Critical couplings of the finite-range well r(1 − r) in two dimensions, from Birman–Schwinger traces

In the continuum in two dimensions, H = −∇² − g v(r) (ħ = 1, mass ½), with v(r) = r(1 − r) for r < 1 and v = 0 beyond. Bound states with |m| = 1 appear at couplings g₁ < g₂ < …. Bound the first two from the sums Tₙ = Σⱼ gⱼ⁻ⁿ, then repeat for |m| = 2 and for |m| = 3.

Bounds are rounded outwards (lower ones down, upper ones up). Percentages come from the printed numbers.

At zero energy the radial function is r f, with f″ + 3f′/r = −g v f and f(0) = 1. It joins 1/r at r = 1 when the Jost function D(g) = f(1) + f′(1)/2 vanishes. In f = Σ(−g)ⁿfₙ, with f₀ = 1, the step from v fₙ to fₙ₊₁ turns r^p into r^(p+2)/((p + 2)(p + 4)). With D = Σ(−g)ⁿdₙ, so that dₙ₊₁ = ∫₀¹ r v fₙ dr/2:

v f₀ = r − r²
f₁ = r³/15 − r⁴/24
d₁ = 1/6 − 1/8 = 1/24 ≈ 0.04166667
v f₁ = r⁴/15 − 13r⁵/120 + r⁶/24
f₂ = r⁶/720 − 13r⁷/7560 + r⁸/1920
d₂ = 1/180 − 13/1680 + 1/384 = 17/40320 ≈ 0.0004216270
v f₂ = r⁷/720 − 47r⁸/15120 + 271r⁹/120960 − r¹⁰/1920
f₃ = r⁹/71280 − 47r¹⁰/1814400 + 271r¹¹/17297280 − r¹²/322560
d₃ = 1/12960 − 47/302400 + 271/2661120 − 1/46080 = 299/159667200 ≈ 1.872645×10⁻⁶
d₄ = 589/126804787200, d₅ ≈ 7.338884×10⁻¹²

Decimals are shown rounded, and later steps use unrounded values. D is the determinant Π(1 − g/gⱼ) of a positive kernel, so T₁ = d₁, T₂ = d₁T₁ − 2d₂, and so on by Newton's identities:

T₂ = 1/576 − 17/20160 = 1/1120 ≈ 0.0008928571
T₃ = 1/26880 − 17/967680 + 299/53222400 = 1/39600 ≈ 0.00002525253
T₄ = 1/950400 − 17/45158400 + 299/3832012800 − 589/31701196800 = 109/148262400 ≈ 7.351830×10⁻⁷
T₅ ≈ 2.150064×10⁻⁸

Positivity means Tₙ^(−1/n) < g₁ < Tₙ₋₁/Tₙ. By Bonferroni's inequalities, the first zero of D cut off at order n is a lower bound for odd n and an upper one for even n. A validated node count gives 34.160802 < g₁ < 34.160803, and brackets give each printed bound's relative error, from the middle of that interval.

n | Tₙ^(−1/n) | Tₙ₋₁/Tₙ | zero at order n
1 | 24.0 (30%) | none | 24.0 (30%)
2 | 33.46 (2.1%) | 46.7 (37%) | 41.1 (20%)
3 | 34.085 (0.22%) | 35.4 (3.6%) | 33.85 (0.91%)
4 | 34.1508 (0.029%) | 34.35 (0.55%) | 34.179 (0.053%)
5 | 34.1593 (0.0044%) | 34.194 (0.097%) | 34.16013 (0.0020%)

Four traces also define a 2×2 Ritz problem, (T₁ − gT₂)(T₃ − gT₄) = (T₂ − gT₃)², or g² − (11660/27)g + 286000/21 = 0. Its roots G₁ ≈ 34.2533 and G₂ ≈ 397.60 give g₁ ≤ 34.254, 2.0 times closer than T₃/T₄, and g₂ ≤ 398. Taking G₂⁻⁴ ≈ 4.00×10⁻¹¹ out of T₄ raises that trace's bound from 34.15081 to g₁ ≥ 34.15128, which removes 4.7% of its error. Taking G₁⁻² ≈ 0.00085231 out of T₂ gives g₂ ≥ 157, which is 16% below the node count's g₂ ≈ 186.00.

For |m| = 2, the divisor is (p + 2)(p + 6) and D = f(1) + f′(1)/4:
v f₀ = r − r²
f₁ = r³/21 − r⁴/32
d₁ = 1/12 − 1/16 = 1/48 ≈ 0.02083333
v f₁ = r⁴/21 − 53r⁵/672 + r⁶/32
f₂ = r⁶/1260 − 53r⁷/51744 + r⁸/3072
d₂ = 1/504 − 53/18816 + 1/1024 = 65/451584 ≈ 0.0001439378
d₃ ≈ 4.932083×10⁻⁷, d₄ ≈ 1.006673×10⁻⁹
T₂ = 1/2304 − 65/225792 = 11/75264 ≈ 0.0001461522
T₃ = 11/3612672 − 65/21676032 + 97019/65569996800 = 397/260198400 ≈ 1.525759×10⁻⁶
T₄ ≈ 3.1786642×10⁻⁸ − 2.1036825×10⁻⁸ + 1.0275173×10⁻⁸ − 4.026693×10⁻⁹ ≈ 1.699830×10⁻⁸
Then g² − 838.4864g + 66664.08 = 0, so 87.58 ≤ g₁ ≤ 89.0 and, from T₂, 225 ≤ g₂ ≤ 750.

For |m| = 3, the divisor is (p + 2)(p + 8) and D = f(1) + f′(1)/6:
v f₀ = r − r²
f₁ = r³/27 − r⁴/40
d₁ = 1/18 − 1/24 = 1/72 ≈ 0.01388889
v f₁ = r⁴/27 − 67r⁵/1080 + r⁶/40
f₂ = r⁶/1944 − 67r⁷/98280 + r⁸/4480
d₂ = 1/972 − 67/45360 + 1/1920 = 79/1088640 ≈ 0.00007256761
d₃ ≈ 2.015172×10⁻⁷, d₄ ≈ 3.479953×10⁻¹⁰
T₂ = 1/5184 − 79/544320 = 13/272160 ≈ 0.00004776602
T₃ = 13/19595520 − 79/78382080 + 33881/56043187200 = 911/3502699200 ≈ 2.600851×10⁻⁷
T₄ ≈ 3.612294×10⁻⁹ − 3.466266×10⁻⁹ + 2.798850×10⁻⁹ − 1.391981×10⁻⁹ ≈ 1.552897×10⁻⁹
Then g² − 1400.122g + 203738.5 = 0, so 159.31 ≤ g₁ ≤ 165.0 and, from T₂, 301 ≤ g₂ ≤ 1236.

In these two cases node counts give g₁ ≈ 87.776 and 160.31, and g₂ ≈ 288.65 and 409.70, so g₂/g₁ goes from 5.44 to 3.29 and 2.56. Bargmann's 1/T₁ now falls short of g₁ by 45% and 55%, and T₂^(−1/2) by 5.8% and 9.7%. These intervals don't order the second |m| = 1 level and the first |m| = 3 level, which the node count puts at g ≈ 186.00 and 160.31.